Particular solutions in a convex pentagon

The vertices are A(0, 0), B(1, 0), C(3, 1), D(4, 2) and E(0, 2), anticlockwise. Enclose the lowest eigenvalues of the continuum −∇² with hard walls.

Bounds are rounded outwards (lower ones down, upper ones up), and the relative error ε is rounded up.

In polar coordinates about a corner, with θ = 0 on the next side and continuous across the polygon, write [ν] = J_ν(2.12r) sin νθ. If ν is a multiple of 180°/angle, this vanishes on both adjacent sides. The sum u of the terms below solves −∇²u = 2.12²u exactly, and is fitted to be small on the walls. Every fit starts from an accurate finite-element estimate of the level.

corner | angle | terms | r, θ at (1.2, 1) | value there
A | 90° | −0.53[2] + 0.03[4] | 1.562, 39.8° | −0.247
B | 153.43° | 1.23[1.173] + 0.65[2.346] − 0.96[3.519] + 1.18[4.693] − 0.22[5.866] | 1.020, 52.1° | 0.751
C | 161.57° | 0.09[1.114] − 0.24[2.228] − 0.31[3.342] + 0.02[4.456] + 0.35[5.571] | 1.800, 135.0° | −0.012
D | 45° | 0.21[4] | 2.973, 19.7° | 0.064
E | 90° | 0.91[2] − 0.28[4] | 1.562, 50.2° | 0.445

side | u at its midpoint, corner by corner | proved bound on its size along the side
AB | 0.0074 − 0.0395 + 0.0337 = 0.0016 | 0.0052
BC | −0.0564 + 0.0451 + 0.0123 = 0.0010 | 0.0036
CD | 0.0323 + 0.0204 − 0.0551 = −0.0024 | 0.0061
DE | 0.1283 − 0.2705 + 0.1419 = −0.0003 | 0.0049
EA | 0.0881 − 0.0454 − 0.0422 = 0.0005 | 0.0066

On the disc of radius 0.8 about (1.2, 1), the angular mean of u is 1.001 J₀(2.12r), whose square integrates to 1.001²π×0.8²(J₀² + J₁²), with J₀ = 0.400 and J₁ = 0.578 at the rim. So ‖u‖ ≥ 0.997. Then ε = (wall maximum)√area/‖u‖ ≤ 0.0066√5.5/0.997 ≤ 0.016, and Moler–Payne puts a level between 2.12²/(1 ± ε), in [4.42, 4.57]. It is λ₁, since finite elements prove λ₂ ≥ 8.09. Longer sums, with the wavenumber refitted, give:

terms | relative error ε | lower | upper | time
16 | 0.012 | 4.45 | 4.56 | 0.1 s
24 | 0.0011 | 4.5009 | 4.5109 | 0.2 s
32 | 6.2×10⁻⁵ | 4.50564 | 4.50620 | 0.3 s
40 | 7.4×10⁻⁶ | 4.505886 | 4.505953 | 0.3 s
48 | 1.3×10⁻⁵ | 4.50586 | 4.50598 | 0.4 s

With one corner left out and all 32 terms placed at the others, ε is 0.028 without B (ν = 1.173), 0.0088 without C (ν = 1.114), 0.00020 without E (ν = 2), 5.0×10⁻⁵ without D (ν = 4) and 3.6×10⁻⁵ without A (ν = 2).

Higher levels are enclosed in the same way, and numbered by finite-element bounds on their neighbours.

level | the one before ≤ | the next ≥ | ε, 48 terms | enclosure
2 | 4.51 | 12.5 | 6.1×10⁻⁶ | 8.165552 to 8.165653
3 | 8.17 | 13.1 | 1.6×10⁻⁵ | 12.69676 to 12.69717
4 | 12.7 | 18.0 | 6.3×10⁻⁶ | 13.33726 to 13.33744